Heat-bath dynamics of a lattice gas with excluded distances

Each site of an infinite chain is empty (0) or holds a particle (1). There may be no pair of particles at distance 3. A configuration's weight has a factor 1/3 for each particle, 2 for each pair of particles at distance 1 and 2 for each pair of particles at distance 2. At rate 1 each site is redrawn given all the others. Bound the generator's gap Δ in equilibrium.

All bounds are rounded outwards (lower ones down, upper ones up). The percentage width comes from the printed bounds, as does the percentage after “at least”, which is rounded down.

Minus the generator is H = Σhᵢ, with projectors hᵢ = 1 − (conditional average over site i). In each context, with a dot for that site, the odds of 0:1 are
3:1 in 000·000
3:2 in 000·010 000·100 001·000 010·000
3:4 in 000·110 001·100 010·010 011·000
Elsewhere its value is forced.
The moves connect all fillings of 4 or more sites, so only constants are invariant.

Path coupling gives Δ ≥ κ if a one-site difference between two copies always heals faster, by κ, than it spreads. It spreads to a neighbour at the difference of that neighbour's two flip rates. The worst contexts, one for each net rate:
context | healing rate | spreading rates at offsets −3,−2,−1,1,2,3 | net
000000·010100 | 1 | 1/4, 3/20, 0, 0, 6/35, 4/7 | −1/7
000000·110000 | 1 | 1/4, 0, 0, 6/35, 6/35, 4/7 | −23/140
000001·000010 | 1 | 2/5, 6/35, 3/20, 6/35, 0, 2/5 | −41/140
000001·100010 | 1 | 2/5, 0, 6/35, 6/35, 0, 4/7 | −11/35
000011·000110 | 1 | 4/7, 6/35, 6/35, 0, 0, 4/7 | −17/35
So it fails.

H² is H plus anticommutators, and only nearby ones can be negative. They obey {hᵢ,hⱼ} ≥ −c(hᵢ + hⱼ), with c the largest canonical correlation below 1 between the two sites, given the rest. The leading cases at each distance, one for each nonzero value:
context | joint weights | c²
000··000 | [[9,3], [3,2]] | 9²/(12·5·12·5) = 9/400
000··100 | [[9,6], [6,8]] | 36²/(15·14·15·14) = 36/1225
000·0·000 | [[9,3], [3,2]] | 9²/(12·5·12·5) = 9/400
000·0·010 | [[9,6], [3,4]] | 18²/(15·7·12·10) = 9/350
000·1·000 | [[9,6], [6,8]] | 36²/(15·14·15·14) = 36/1225
000·00·010 | [[3,2], [1,0]] | 2²/(5·1·4·2) = 1/10
000·00·110 | [[3,4], [1,0]] | 4²/(7·1·4·4) = 1/7
000·01·000 | [[3,2], [2,0]] | 4²/(5·2·5·2) = 4/25
000·01·100 | [[3,4], [2,0]] | 8²/(7·2·5·4) = 8/35
000·11·000 | [[3,4], [4,0]] | 16²/(7·4·7·4) = 16/49
So c ≤ 6/35, 6/35 and 4/7 at distances 1, 2 and 3: H² ≥ (1 − 2Σc)H has coefficient −29/35 and fails.

The transfer matrix on 000, 001, 010, 011, 100, 101, 110, 111 is [[3,1,0,0,0,0,0,0], [0,0,3,2,0,0,0,0], [0,0,0,0,3,2,0,0], [0,0,0,0,0,0,3,4], [3,0,0,0,0,0,0,0], [0,0,3,0,0,0,0,0], [0,0,0,0,3,0,0,0], [0,0,0,0,0,0,3,0]]/3. From 81x⁸ − 81x⁷ − 54x⁶ + 54x⁵ − 27x⁴ − 18x³ − 24x² + 12x + 16 = 0 its top eigenvalue is 1.348, with left vector (1, 0.2472, 0.2895, 0.1222, 0.3484, 0.1431, 0.1803, 0.1209) and right (1, 1.045, 0.8684, 0.8113, 0.7416, 0.6441, 0.5500, 0.4079). Unrounded, these give P(0000) = 0.35183, P(0001) = 0.12257, P(0010) = 0.07553, P(0011) = 0.04704, P(0100) = 0.07553, P(0101) = 0.04373, P(0110) = 0.02365, P(0111) = 0.02339, P(1000) = 0.12257, P(1010) = 0.04373, P(1100) = 0.04704, P(1110) = 0.02339.

Upper bounds. A test function Σₓe^(ikx)uₓ gives Δ ≤ f/S, its Dirichlet form over its variance, per site. Below, [w] is 1 where the string w occurs and 0 elsewhere. For u = [0] at k = π/3, f sums probability × rate × |change|² over one direction of each move that contributes: (1→0)11 0.02339 × 3/7 × 1; 0(1→0)10 0.02365 × 3/5 × 1; 00(1→0)00 0.04784 × 3/4 × 1; 00(1→0)01 0.02770 × 3/5 × 1; 10(1→0)00 0.02770 × 3/5 × 1; 10(1→0)01 0.01603 × 3/7 × 1; 1(1→0)1 0.02339 × 3/7 × 1; 01(1→0)0 0.02365 × 3/5 × 1; 11(1→0) 0.02339 × 3/7 × 1. S is the Fourier sum of the covariances at all distances, and both come from unrounded values. The best few distinct bounds from each length of string, with k the best multiple of π/2 or π/3 for each u:
u | mean | covariance at distance 0, 1, … | k | S | f | Δ ≤
[0] | 0.763 | 0.181, 0.0144, 0.0111 | π/3 | 0.3393 | 0.1344 | 0.397
[00] | 0.597 | 0.241, 0.118, −0.00455 | π/3 | 0.544 | 0.276 | 0.508
[01] | 0.166 | 0.139, −0.0277, 0.0161 | π | 0.357 | 0.183 | 0.513
[000] | 0.474 | 0.249, 0.127, 0.0359 | π/3 | 0.434 | 0.299 | 0.689
[010] | 0.119 | 0.105, −0.0142, 0.0295 | π | 0.2952 | 0.1445 | 0.490
[0101] | 0.0437 | 0.0418, −0.00191, 0.0141, −0.00191 | π | 0.09946 | 0.07075 | 0.712
Optimizing u on 4, 5, 6, 7, 9 sites (4, 6, 9, 18, 50 parameters, 0.08 s) gives Δ ≤ 0.373, 0.372, 0.372, 0.361, 0.361 at k = 5π/16.

Lower bounds. Let εₘ be the least nonzero level of m consecutive terms with the worst fixed boundary. Terms more than 3 apart commute, so their products are ≥ 0, and ‖h‖ ≤ 1. Squaring the block and adding its translates, as Knabe did, then gives Δ ≥ (mεₘ − 3²)/(m − 3), which no length below makes positive. A semidefinite program also finds a γ for which H² − γH splits into positive m-term pieces and positive distant products, so Δ ≥ γ.
m | largest matrix | εₘ ≥ | that boundary | unknowns in the program | γ | seconds
4 | 12 | 3/7 | 011…110 | 109 | 0.120 | 0.2
5 | 18 | 0.4495 | 001…100 | 341 | 0.148 | 0.3
6 | 27 | 0.4758 | 000…100 | 974 | 0.165 | 0.9
7 | 45 | 0.4591 | 001…100 | 2660 | 0.329 | 5
8 | 75 | 0.4476 | 000…100 | 7198 | 0.335 | 73
9 | 125 | 0.4298 | 000…000 | – | not run | 0.1

So 0.335 ≤ Δ ≤ 0.361, a width of 7.2% of the upper bound. The level ε₉ exceeds Δ by at least 19%.